A sum of squares for a Heisenberg magnet on a star with four arms

Site i has spin sᵢ and spin vector Sᵢ (ħ = 1). Enclose the lowest eigenvalue E₀ of
  H = S₁·S₂ + S₁·S₃ + 3S₁·S₄ + S₁·S₅, with all spins 1/2

Bounds are rounded outwards (lower ones down, upper ones up). Percentages come from the rounded numbers as printed.

The aim is to write the energy as a constant plus squares A†A, whose means cannot be negative. Write [i j] for 4Sᵢ·Sⱼ. For spins ½, [i j]² = 3 − 2[i j] and [i j][j k] + [j k][i j] = 2[i k]. H is unchanged by the site permutations (2 3 5) and (2 3). Average the ground state over the group that these generate, and write ≃ between operators that then have equal means. Let K = 4H ≃ 3[1 2] + 3[1 4], and take
  A₁ = 11 + [1 2] + [1 3] + 3[1 4] + [1 5]
    A₁² = 157 + 20[1 2] + 20[1 3] + 48[1 4] + 20[1 5] + 2[2 3] + 6[2 4] + 2[2 5] + 6[3 4] + 2[3 5] + 6[4 5] ≃ 157 + 60[1 2] + 48[1 4] + 6[2 3] + 18[2 4]
  A₂ = 1 − [1 3] − 2[3 4]
    A₂² = 16 − 4[1 3] − 12[3 4] + 4[1 4] ≃ 16 − 4[1 2] − 12[2 4] + 4[1 4]
Let W = 2A₁² + 3A₂², and compare it with the energy term by term:
operator | coefficient in W | in 36K
[1 2] | 2·60 + 3·(−4) = 108 | 108
[1 4] | 2·48 + 3·4 = 108 | 108
[2 3] | 2·6 = 12 | 0
[2 4] | 2·18 + 3·(−12) = 0 | 0
1 | 2·157 + 3·16 = 362 | 0
So 36K ≃ W − 362 − 12[2 3]. As ⟨W⟩ ≥ 0 and each bracket is −3 or 1, 4E₀ ≥ (−362 − 12)/36 = −187/18 ≥ −10.3889.

For an upper bound, take 4a + b, where a = (1,4)(2,3), b = (1,5)(2,3) are products of singlets (↑↓ − ↓↑)/√2, with the free spin up. Between two of them, Sᵢ·Sⱼ is −3/4 or 3/4 times the overlap if their bonds link i to j in an odd or even number of steps, and otherwise 0. So
  ⟨a|H|a⟩ = (3/4)(−3) = −9/4
  ⟨a|b⟩ = 1/2, ⟨a|H|b⟩ = (3/8)(−3 − 1) = −3/2
  ⟨b|H|b⟩ = (3/4)(−1) = −3/4
and ⟨H⟩ = [16·(−9/4) + 8·(−3/2) − 3/4]/[16 + 8·(1/2) + 1] = −65/28 ≤ −2.3214.

Hence −2.5973 ≤ E₀ ≤ −2.3214, a gap of 12% of the trial energy's depth below the spectrum's mean (at 0). Numerically (uncertified) E₀ ≈ −2.5811, so the upper bound has 94% of the slack.